Temple and Schur bounds for Fe₃ as a sulfide-bridged linear trimer

Sites 1, 3 are Fe²⁺ (s = 2); site 2 is Fe³⁺ (s = 5/2). H = Σ J Sᵢ·Sⱼ over 3 bonds (model values, cm⁻¹):
J = 180 on 2–3
J = 150 on 1–2
J = 110 on 1–3
Bound E(S), the lowest energy of total spin S, and find the ground state's spin.

Bounds are rounded outwards (lower ones down, upper ones up), and the squared elements w and the terms of Schur's sum are rounded up. Errors and differences come from the printed numbers.

With S(…) summing spins, H is H₀ = 110 S₁·S₃ + 150 S(1,3)·S₂ plus V = 30 S₂·S₃. If S(1,3) has spin a, H₀ has Kambe's levels ε = −20 a(a+1) + 75 S(S+1) − 1316.25. Also 30 S₂·S₃ ≥ −30×2×(5/2 + 1) = −210.

By Weyl, a sector's nth level is at least its nth ε − 210; ρ is this bound for n = 2. Its first Kambe state has ⟨H⟩ = η ≥ E, where each bond of V adds J × projection factors × the dot product of the groups it joins. V's squared elements w to other states follow from 6j symbols, and only nonzero ones are listed. Temple gives E ≥ η − Σw/(ρ − η) if η < ρ. The Schur complement gives E ≥ L if L < ρ and Σ w/(ε − 210 − L) ≤ η − L.

S = 3/2, 4 multiplets: a = 4 at ε = −1435, 3 at −1275, 2 at −1155, 1 at −1075.
  η = −1435 + 30×(1/2)×(−25/2) = −1622.5, and ρ = −1485.
  To a = 3 at −1275: w = 30²×135/112 < 1085
  Temple: E ≥ −1622.5 − 1085/137.5 ≥ −1630.40.
  Schur: L = −1629.99 works, as 1085/144.99 ≤ 7.484 ≤ 7.49.

S = 1/2, 2 multiplets: a = 3 at ε = −1500, 2 at −1380.
  η = −1500 + 30×(1/2)×(−10) = −1650, and ρ = −1590.
  To a = 2 at −1380: w = 30²×1 = 900
  Temple: E ≥ −1650 − 900/60 ≥ −1665.00.
  Schur: L = −1662.43 works, as 900/72.43 ≤ 12.426 ≤ 12.43.

Diagonalization certifies −1627.5141 ≤ E(3/2) ≤ −1627.5140. Errors from that upper end, relative to η − E ≈ −1622.5 + 1627.514 = 5.014, with Schur and Ritz keeping the lowest Kambe states exactly:
  Weyl: ≥ −1645 (349%)
  Temple: ≥ −1630.40 (58%)
  1 state: ≥ −1629.99 (49%), ≤ −1622.5 (100%)
  2 states: ≥ −1627.604 (1.8%), ≤ −1627.32 (3.9%)
  3 states: ≥ −1627.5165 (0.050%), ≤ −1627.5091 (0.098%)
Second-order perturbation theory, −1622.5 − 1085/160 ≈ −1629.28, is too low by 35% of η − E.

For other spins Weyl gives E(5/2) ≥ −1270 from a = 4, E(7/2) ≥ −745 from a = 4, E(9/2) ≥ −70 from a = 4, and no less for the rest. So S = 1/2 is lowest, by between −1627.5141 + 1650 = 22.4859 and −1627.514 + 1662.43 = 34.916 cm⁻¹.